A ring of 17 squares around 1/10 of a flux quantum

· A B C D E
· F G ○ H ·
I J ○ ○ K ·
L M N O P Q

A flux f = 1/10 threads the hole ○, and the lettered unit squares are field-free, with Neumann walls. Bound the lowest eigenvalue λ₁ of the continuum magnetic Laplacian.

Bounds, including those on the difference between two levels, are rounded outwards (lower ones down, upper ones up). Gaps and that difference come from the printed bounds.

For an upper bound, let ψ have constant modulus, and let its phase change only across the strips from the hole to the outside: C, H, K, N and O of length 1; BG, FG and IJ of length 2. They cross at right angles in G, and add like resistors, to Σ1/length = 13/2, so λ₁ ≤ (π/5)²/(17×13/2) ≤ 0.00358.

From below, split ψ into its means on the squares and a remainder, which costs at least π². That gives 1/λ₁ ≤ 1/a + 1/π², where a is the lowest level of the squares' graph Laplacian, with the phase π/5 on MN. Less 0.00215, that matrix has these Gaussian pivots:

square | neighbours | diagonal | pivot
A | B F | 1.99785 | 1.998
B | A C G | 2.99785 | 2.497
C | B D | 1.99785 | 1.597
D | C E H | 2.99785 | 2.372
E | D | 0.99785 | 0.576
F | A G J | 2.99785 | 2.360
G | B F | 1.99785 | 0.764
H | D K | 1.99785 | 1.193
I | J L | 1.99785 | 1.998
J | F I M | 2.99785 | 1.658
K | H P | 1.99785 | 1.143
L | I M | 1.99785 | 1.344
M | J L N | 2.99785 | 1.115
N | M O | 1.99785 | 1.101
O | N P | 1.99785 | 1.090
P | K O Q | 2.99785 | 1.002
Q | P | 0.99785 | 0.00013

All 17 are positive, so a > 0.00215 and λ₁ ≥ 0.00214. On Crouzeix–Raviart triangles of diameter h:

h | edges | Liu's bound | linear Ritz | gap/Ritz | time
1 | 117 | 0.00236 | 0.00293 | 19% | 10 ms
1/2 | 438 | 0.00250 | 0.00273 | 8.4% | 20 ms
1/4 | 1692 | 0.002567 | 0.002657 | 3.4% | 40 ms
1/8 | 6648 | 0.002593 | 0.002629 | 1.4% | 0.2 s

Given Liu's bound on a higher level, Lehmann–Goerisch with quartic elements encloses two.

f | graph bound | given | λ₁ | λ₂ | strips' bound
1/16 | 0.000842 | λ₃ ≥ 0.276 | 0.001020 to 0.001021 | 0.2036 to 0.2038 | π²/7072 ≤ 0.00140
1/10 | 0.00214 | λ₃ ≥ 0.288 | 0.002610 to 0.002611 | 0.1923 to 0.1925 | 2π²/5525 ≤ 0.00358
1/8 | 0.00335 | λ₃ ≥ 0.297 | 0.004075 to 0.004076 | 0.1840 to 0.1841 | π²/1768 ≤ 0.00559
1/4 | 0.0132 | λ₃ ≥ 0.344 | 0.01617 to 0.01618 | 0.1408 to 0.1409 | π²/442 ≤ 0.0224
3/8 | 0.0295 | λ₃ ≥ 0.386 | 0.03572 to 0.03573 | 0.1011 to 0.1012 | 9π²/1768 ≤ 0.0503
7/16 | 0.0392 | λ₃ ≥ 0.401 | 0.04740 to 0.04742 | 0.08436 to 0.08437 | 49π²/7072 ≤ 0.0684
1/2 | 0.0459 | λ₃ ≥ 0.406 | 0.05522 to 0.05523 | 0.07482 to 0.07483 | 2π²/221 ≤ 0.0894

At f = 1/2 they avoid crossing by 0.0195 to 0.0197, and the lower quartic state has these probabilities, in percent and uncertified:

   · 10.3  9.0  6.2  3.8  3.6
   · 10.3  9.9    ○  1.6    ·
10.2  9.6    ○    ○  0.1    ·
 9.9  8.3  4.9  1.8  0.3  0.2